Ground-state energy of a 3:2 mixture of parallel dipoles with Z = 1 and 5 in 2 dimensions

Classical parallel dipoles of the species P and Q, with moments Z = 1 and 5, fill a plane in the proportions 3:2. The pair energy is Z_i Z_j/r³. The dipoles are normal to the plane, and there is one per unit area on average. Bound E₀, the infimum of the energy per formula unit P₃Q₂ over all periodic arrangements, with any cell.

Bounds are rounded outwards (lower ones down, upper ones up). Gaps and other differences come from the printed bounds.

Write 1/r³ = (2/√π) ∫ √τ exp(−τr²) dτ. Each Gaussian is nonnegative and so is its transform, so it contributes at least the larger of 0 and ½[(169/5)π/τ − 53], from the mean density and ΣZ² = 53. They cross at τ = (169/265)π. Integrating gives Onsager's smearing bound, E₀ ≥ (4π/3) × 53 × (169/265)^(3/2) ≥ 113.0.

A crystal with the energy ε per particle at density 1 has ερ^(3/2) at density ρ. Coexisting crystals at equal pressure then have the mean energy ⟨ε^(2/5)⟩^(5/2), so the table gives ε^(2/5). It has the pure crystals and the best compounds tried (overall or for this composition), whose free parameters are tuned within a range.
formula | structure type | if unmixed | change | value, at most
P | triangular | – | – | 1.816362
Q | triangular | – | – | 6.582311
PQ | checkerboard | 4.199337 | −0.036 | 4.162964
PQ | alternating rows (b/a = 1.3) | 4.199337 | −0.023 | 4.176473
PQ₂ | double rows (b/a = 3.77) | 4.993661 | −0.025 | 4.969027
P₂Q | double rows (b/a = 2.58) | 3.405012 | −0.042 | 3.363086
P₂Q | centred honeycomb | 3.405012 | −0.034 | 3.371205
P₄Q | squares in squares | 2.769552 | −0.034 | 2.735275
The lowest combination with the right composition is PQ + P₂Q, with E ≤ 130.163. Here PQ is p4mm with a = 1.504, P at (0, 0), Q at (1/2, 1/2). Here P₂Q is c2mm with a = 1.458 and b/a = 2.576, P at (0, 0.293), Q at (0, 0).

More generally, replace each pair energy by a smooth h_ij(r) that is no larger. If the matrix of Fourier transforms ĥ_ij(k) is positive semidefinite, the sum of h over all pairs and self-pairs is a sum of squares over k, so keeping k = 0 alone gives E₀ ≥ [Σ n_i n_j ĥ_ij(0)/5 − Σ n_i h_ii(0)]/2, where n = 3, 2. A semidefinite program takes h_ij as a Gaussian-smoothed pair energy plus a polynomial in r² times a Gaussian, and interval arithmetic verifies it. Its dual is the relaxed optimum, a set of neighbour shells (uncertified, and counted only above 0.02 neighbours) that no crystal need have. The table has the nearest shell of each kind of pair. Gaps are relative to the size of the upper bound.
method | P around P | Q around P | Q around Q | lower bound | gap | seconds (per Gaussian width)
Gaussians | – | – | – | 113.0 | 13% | –
degree 3 | 1.44 at 0.85 | 3.91 at 1.11 | 3.73 at 1.52 | 129.08 | 0.83% | 0.6
degree 7 | 1.17 at 0.83 | 3.7 at 1.09 | 2.42 at 1.44 | 129.755 | 0.31% | 0.8
degree 15 | 1.21 at 0.84 | 3.66 at 1.09 | 2.23 at 1.43 | 129.820 | 0.26% | 1.9
degree 25 | 1.21 at 0.84 | 3.66 at 1.09 | 2.24 at 1.43 | 129.821 | 0.26% | 3.5
So 129.821 ≤ E₀ ≤ 130.163. For comparison, PQ has 4 P around P at 1.50, 4 Q around P at 1.06 and 4 Q around Q at 1.50; P₂Q has 2 P around P at 0.80, 2 Q around P at 1.07 and 2 Q around Q at 1.46.

Do the species mix? For one species with Z = 1 at density 1, the same method proves an energy ε of at least 4.4463725 per particle. By scaling, a fully separated state, whatever its crystals, has E ≥ 5[Σ n (Z²ε)^(2/5)/5]^(5/2) ≥ 133.698, and the pure crystals above give E ≤ 133.699. The combination above is lower, so mixing saves between 3.535 and 3.878 per formula unit.